Classical Heisenberg spins on the rectangular lattice, with J₁, J₂, J₄, J₆ and J₇

The infinite rectangular lattice consists of the integer points (x, y), with metric R² = x² + 2y². Each site has a classical unit vector S in three dimensions, and H = Σ J Sᵢ·Sⱼ, counting each pair once, with couplings labelled by symmetry class.

class | R² | example | pairs per site
1 | 1 | (0,0) to (1,0) | 1
2 | 2 | (0,0) to (0,1) | 1
4 | 4 | (0,0) to (2,0) | 1
6 | 8 | (0,0) to (0,2) | 1
7 | 9 | (0,0) to (1,2) | 2

Bound the ground-state energy per site, E₀, for (J₁, J₂, J₄, J₆, J₇) = (6, 1, 3, 2, 2), (8, 3, 2, 4, 1), (−4, 1, 1, 1, 1) and (5, 3, 1, −1, 1).

Decimal bounds are rounded outwards (lower ones down, upper ones up). The field that saturates the spins is rounded up, and gaps come from the printed bounds.

The Luttinger–Tisza method relaxes |S| = 1 on every site to ⟨|S|²⟩ = 1 on average. The energy is then a quadratic form in Fourier modes, so E₀ ≥ min λ(k), where λ is Λ = ½ Σ J e^(ik·r), summed over the separations r. Here k·r = ux + vy.
Λ = J₁ cos u + J₂ cos v + J₄ cos 2u + J₆ cos 2v + 2J₇ cos u cos 2v

Symmetric points of the zone give:
k₁ = (0°, 0°): J₁ + J₂ + J₄ + J₆ + 2J₇
k₂ = (180°, 0°): J₂ + J₄ + J₆ − J₁ − 2J₇
k₃ = (0°, 180°): J₁ − J₂ + J₄ + J₆ + 2J₇
k₄ = (180°, 180°): J₄ + J₆ − J₁ − J₂ − 2J₇

For (6, 1, 3, 2, 2), in terms of each class's mean C = ⟨Sᵢ·Sⱼ⟩, the energy per site is E = 6C₁ + C₂ + 3C₄ + 2C₆ + 4C₇ ≥ −16. A squared sum of the spins a, b, c, … of a cluster is never negative, and averaging it over the cluster's symmetry images constrains these means. Brackets give the classes of its pairs. Elaborate squares can do better than simple ones, but are listed only where they match the best bound from λ.
On the straight row a (0,0), b (1,0), c (2,0) [ab, bc in class 1; ac in 4], L₁ = ⟨|a + b + c|²⟩ = 3 + 4C₁ + 2C₄ ≥ 0.
On the 4-site cluster a (−1,0), b (0,0), c (1,0), d (0,2) [ab, bc in 1; ac in 4; bd in 6; ad, cd in 7], ⟨|a + b + c + d|²⟩ = 4 + 4C₁ + 2C₄ + 2C₆ + 4C₇, so L₂ = 2 + 2C₁ + C₄ + C₆ + 2C₇ ≥ 0. So E + 13/2 = (1/2)L₁ + 2L₂ + (1 + C₂) ≥ 0.
In floating point, λ = 16, −4, 14, −6 at the symmetric points. A numerical search suggests the line k = (q, 180°). Along it, with t = cos q, λ = 6t² + 10t − 2, which is least at t = −5/6, where it is −37/6. The least found is −37/6, at k = (146.4°, 180°). A grid of N steps along each reciprocal period misses at most B(2π/N)²/8, where B sums bounds on Λ's second derivatives in those phases. With B = 47, the grids N = 8, 64, 8192 (refined only where needed, in interval arithmetic) have the least λ = −6.0711, −6.1666, −6.16667, and so prove E₀ ≥ −9.7, −6.224, −6.1667.
Coplanar spins at azimuth k·r on the site at r, with k = (146.4°, 180°), all at polar angle 90° (as whenever none is given), have C = (−0.83292, −1, 0.38752, 1, −0.83292) and E ≤ −6.1666. So −6.1667 ≤ E₀ ≤ −6.1666. Relative to the size of the upper bound, the gaps were 159% (bonds), 5.4% (squares) and 0.0016% (Luttinger–Tisza, all from the grid and rounding). The lower bound used only ⟨|S|²⟩ = 1, so it holds for every mode. The uniform mode has eigenvalue 16, so at magnetization M, E ≥ −6.1667 + 22.1667M², and a field h ≥ 44.34, which adds −hM, saturates the spins.

For (8, 3, 2, 4, 1), E = 8C₁ + 3C₂ + 2C₄ + 4C₆ + 2C₇ ≥ −19.
On the sites of L₁, ⟨|a + 2b + c|²⟩ = 6 + 8C₁ + 2C₄, so L₃ = 3 + 4C₁ + C₄ ≥ 0.
On (0,0), (0,1), (0,2) [ab, bc in 2; ac in 6], L₄ = ⟨|a + b + c|²⟩ = 3 + 4C₂ + 2C₆ ≥ 0.
On the rectangle a (0,0), b (1,0), c (0,2), d (1,2) [ab, cd in 1; ac, bd in 6; ad, bc in 7], ⟨|a + b + c + d|²⟩ = 4 + 4C₁ + 4C₆ + 4C₇, so L₅ = 1 + C₁ + C₆ + C₇ ≥ 0. So E + 37/4 = (1/2)L₁ + L₃ + (3/4)L₄ + 2L₅ + (1/2)(1 + C₆) ≥ 0.
Here λ = 19, −1, 13, −7 at the symmetric points. The least found is −8.7088, at k = (143°, 108.2°). With B = 45, the grids N = 8, 64, 8192 have the least λ = −8.2426, −8.7052, −8.70876, and so prove E₀ ≥ −11.8, −8.760, −8.7088.
Coplanar spins with k = (143°, 108.2°) have C = (−0.79864, −0.31233, 0.27564, −0.80489, 0.64282) and E ≤ −8.7087. So −8.7088 ≤ E₀ ≤ −8.7087. The gaps were 118% (bonds), 6.2% (squares) and 0.0011% (Luttinger–Tisza, all from the grid and rounding).

For (−4, 1, 1, 1, 1), E = −4C₁ + C₂ + C₄ + C₆ + 2C₇ ≥ −9.
On the sites of L₁, ⟨|2b − a − c|²⟩ = 6 − 8C₁ + 2C₄, so L₆ = 3 − 4C₁ + C₄ ≥ 0.
On the sites of L₅, ⟨|b + c − a − d|²⟩ = 4 − 4C₁ − 4C₆ + 4C₇, so L₇ = 1 − C₁ − C₆ + C₇ ≥ 0.
On the rectangle a (0,0), b (2,0), c (0,2), d (2,2) [ab, cd in 4; ac, bd in 6; ad, bc in a further class 9, with R² = 12], ⟨|a − b + c − d|²⟩ = 4 − 4C₄ + 4C₆ − 4C₉, so 1 − C₄ + C₆ − C₉ ≥ 0. On a (0,0), b (2,0), c (0,1), d (2,1), e (0,2), f (2,2) [ac, bd, ce, df in 2; ab, cd, ef in 4; ad, bc, cf, de in a further class 5, with R² = 6; ae, bf in 6; af, be in 9], ⟨|a − b + c − d + e − f|²⟩ = 6 + 8C₂ − 6C₄ + 4C₆ − 8C₅ − 4C₉, so 3 + 4C₂ − 3C₄ + 2C₆ − 4C₅ − 2C₉ ≥ 0. On a (0,0), b (1,0), c (0,1), d (1,1), e (2,1), f (0,2), g (1,2) [ab, cd, de, fg in 1; ac, bd, cf, dg in 2; ad, bc, be, cg, df, eg in a further class 3, with R² = 3; ce in 4; ae, ef in 5; af, bg in 6; ag, bf in 7], ⟨|b + 2d + g − a − c − e − f|²⟩ = 10 − 12C₁ + 12C₂ + 2C₄ + 4C₆ − 4C₇ − 16C₃ + 4C₅, so 5 − 6C₁ + 6C₂ + C₄ + 2C₆ − 2C₇ − 8C₃ + 2C₅ ≥ 0. On a (0,0), b (1,0), c (2,0), d (1,1), e (0,2), f (1,2), g (2,2) [ab, bc, ef, fg in 1; bd, df in 2; ad, cd, de, dg in 3; ac, eg in 4; ae, bf, cg in 6; af, be, bg, cf in 7; ag, ce in 9], ⟨|a + 4b + c + d + e + 4f + g|²⟩ = 37 + 32C₁ + 16C₂ + 4C₄ + 36C₆ + 32C₇ + 8C₃ + 4C₉ ≥ 0. Adding these four with weights 6, 1, 2 and 2 cancels C₃, C₅ and C₉ and leaves L₈ = 93 + 52C₁ + 48C₂ + C₄ + 84C₆ + 60C₇ ≥ 0. So E + 145/24 = (47/48)L₆ + (3/4)L₇ + (1/48)L₈ + (5/12)(1 − C₁) ≥ 0.
Here λ = 1, 5, −1, 3 at the symmetric points. A numerical search suggests the line k = (0, q). Along it, with t = cos q, λ = 6t² + t − 6, which is least at t = −1/12, where it is −145/24. The least found is −6.0417, at k = (0°, 94.8°).
Coplanar spins with k = (0°, 94.8°) have C = (1, −0.08368, 1, −0.98600, −0.98600) and E ≤ −6.0416. So −145/24 ≤ E₀ ≤ −6.0416. The gaps were 49% (bonds) and 0.0011% (squares, at the level of rounding).

For (5, 3, 1, −1, 1), E = 5C₁ + 3C₂ + C₄ − C₆ + 2C₇ ≥ −12. Better, E + 10 = L₃ + (1 + C₁) + 3(1 + C₂) + (1 − C₆) + 2(1 + C₇) ≥ 0.
Here λ = 10, −4, 4, −10 at the symmetric points. The least found is −10, at k₄.
Collinear spins with k = (180°, 180°) have C = (−1, −1, 1, 1, −1) and E = −10. So E₀ = −10. The gaps were 20% (bonds) and 0 (squares).